Bounds on the pair-binding energy of a sawtooth ring of 5 triangles in the attractive Hubbard model

The 10 sites have one orbital each, and the 15 bonds are 1–2–3–4–5, 1–5, 1–6, 1–7, 2–6, 2–8, 3–8, 3–9, 4–9, 4–10, 5–7 and 5–10. The Hamiltonian is H = −t Σ hᵢⱼ + U Σ nᵢ↑nᵢ↓, where hᵢⱼ = Σσ (c†ᵢσ cⱼσ + h.c.) hops along a bond. Here t = 1 and U = −1, so energies are in units of t.

E(N) is the lowest energy of this finite lattice model with N electrons and any spin. We bound Δ = E(10) + E(8) − 2E(9).

Bounds are rounded outwards (lower ones down, upper ones up). Differences and percentages come from the printed numbers.

The one-electron levels are −3.2361, −1.9563 (twice), −0.2091 (twice), 1.2361, 1.3383 (twice) and 1.8271 (twice), so nine free electrons leave an open shell, with three in the two orbitals at −0.2091.

energy | N = 8 | N = 9 | N = 10 | second difference
free electrons | −14.7156 | −14.9247 | −15.1338 | 0.0000
least interaction energy | −4 | −4 | −5 | −1
best determinant found (upper bounds) | −16.415 | −16.938 | −17.709 | −0.248
Lanczos vector (upper bounds) | −16.609 | −17.064 | −17.845 | −0.326

The Lanczos vectors have spins 0, 1/2 and 0. To prove Δ < 0, a lower bound on E(9) must exceed the mean of its neighbours' upper bounds, −17.227. For each N we minimize ⟨H⟩ over moments for which ⟨A†B⟩ is a positive semidefinite matrix and ⟨A†(Σnᵢ − N)⟩ = 0, averaging over the 10 permutations of the sites that preserve H, and verify the dual solution in interval arithmetic. For N = 9 every multiplet has a member with total Sᶻ = ½, so that is fixed too. Rung 0 draws A and B from 1, cᵢσ, nᵢ, nᵢ↑nᵢ↓, cᵢ↑cᵢ↓ and the spins Sᵢ, and each later rung adds a family, all together with adjoints, spin-rotated images and i ↔ j.

rung | added | most moments | seconds | E(8) ≥ | E(9) ≥ | E(10) ≥ | Δ ≥ | Δ ≤
0 | – | 85 | 0.09 | −18.716 | −18.925 | −20.134 | −4.722 | 3.396
1 | nᵢ↓cᵢ↑ on the 10 sites | 119 | 0.1 | −16.915 | −17.315 | −17.962 | −0.749 | 0.176
2 | c†ⱼ↓cᵢ↑cᵢ↓ on the 15 bonds | 302 | 0.3 | −16.891 | −17.255 | −17.939 | −0.702 | 0.056
3 | nᵢcⱼ↑ on the 15 bonds | 589 | 1.0 | −16.720 | −17.158 | −17.878 | −0.470 | −0.138
4 | c†ᵢσ cⱼσ′ and cᵢσ cⱼσ′ on the 15 bonds | 844 | 2.1 | −16.706 | −17.152 | −17.875 | −0.453 | −0.150
5 | c†ₖ↓cᵢ↑cᵢ↓ on the 20 pairs i, k two bonds apart | 1390 | 5.0 | −16.682 | −17.123 | −17.864 | −0.418 | −0.208
6 | nᵢcₖ↑ on the 20 pairs i, k two bonds apart | 1889 | 13 | −16.658 | −17.097 | −17.854 | −0.384 | −0.260
7 | Sᶻᵢcⱼ↑ + S⁻ᵢcⱼ↓ on the 15 bonds | 2574 | 35 | −16.643 | −17.091 | −17.852 | −0.367 | −0.272

Rung 3 is the first to prove Δ < 0, so no chemical potential makes N = 9 the ground state. Moving one electron between two separate copies that hold 9 each lowers their total energy by 0.272 to 0.367. Rung 6 shows that the determinants' −0.248 is too high. The last brackets on the three energies are 0.034, 0.027 and 0.007 wide, which makes that on Δ 0.095 wide, or 29% of the trial states' |Δ|.

Rung 7 gives these bounds when it is told less about the sector. With only the mean number fixed, it admits an equal mixture of 8 and 10 electrons, so no list of operators could prove Δ < 0.

rung 7 with | E(8) ≥ | E(9) ≥ | E(10) ≥ | Δ ≥ | Δ ≤
no condition on Sᶻ | −16.643 | −17.259 | −17.852 | −0.367 | 0.064
only ⟨Σnᵢ⟩ = N | −16.644 | −17.260 | −17.852 | −0.368 | 0.066

These are some of the last rung's uncertified moments, with the symmetry-averaged trial states' in brackets.

moment | N = 8 | N = 9 | N = 10
⟨n₁⟩ | 0.802 (0.802) | 0.814 (0.812) | 0.812 (0.811)
⟨n₆⟩ | 0.798 (0.798) | 0.986 (0.988) | 1.188 (1.188)
Σ⟨nᵢ↑nᵢ↓⟩ | 2.064 (2.025) | 2.335 (2.280) | 2.880 (2.867)

Around other electron numbers, rung 7 gives:

N | E(N) ≥ | E(N) ≤ | Δ ≥ | trial Δ | Δ ≤
5 | −13.070 | −13.061 | – | – | –
6 | −15.357 | −15.354 | 1.808 | 1.832 | 1.838
7 | −15.830 | −15.815 | −0.370 | −0.333 | −0.303
8 | −16.643 | −16.609 | 0.297 | 0.339 | 0.407
9 | −17.091 | −17.064 | −0.367 | −0.326 | −0.272
10 | −17.852 | −17.845 | 1.453 | 1.495 | 1.509
11 | −17.146 | −17.131 | −0.281 | −0.245 | −0.215
12 | −16.691 | −16.662 | 0.227 | 0.315 | 0.373
13 | −15.951 | −15.878 | – | – | –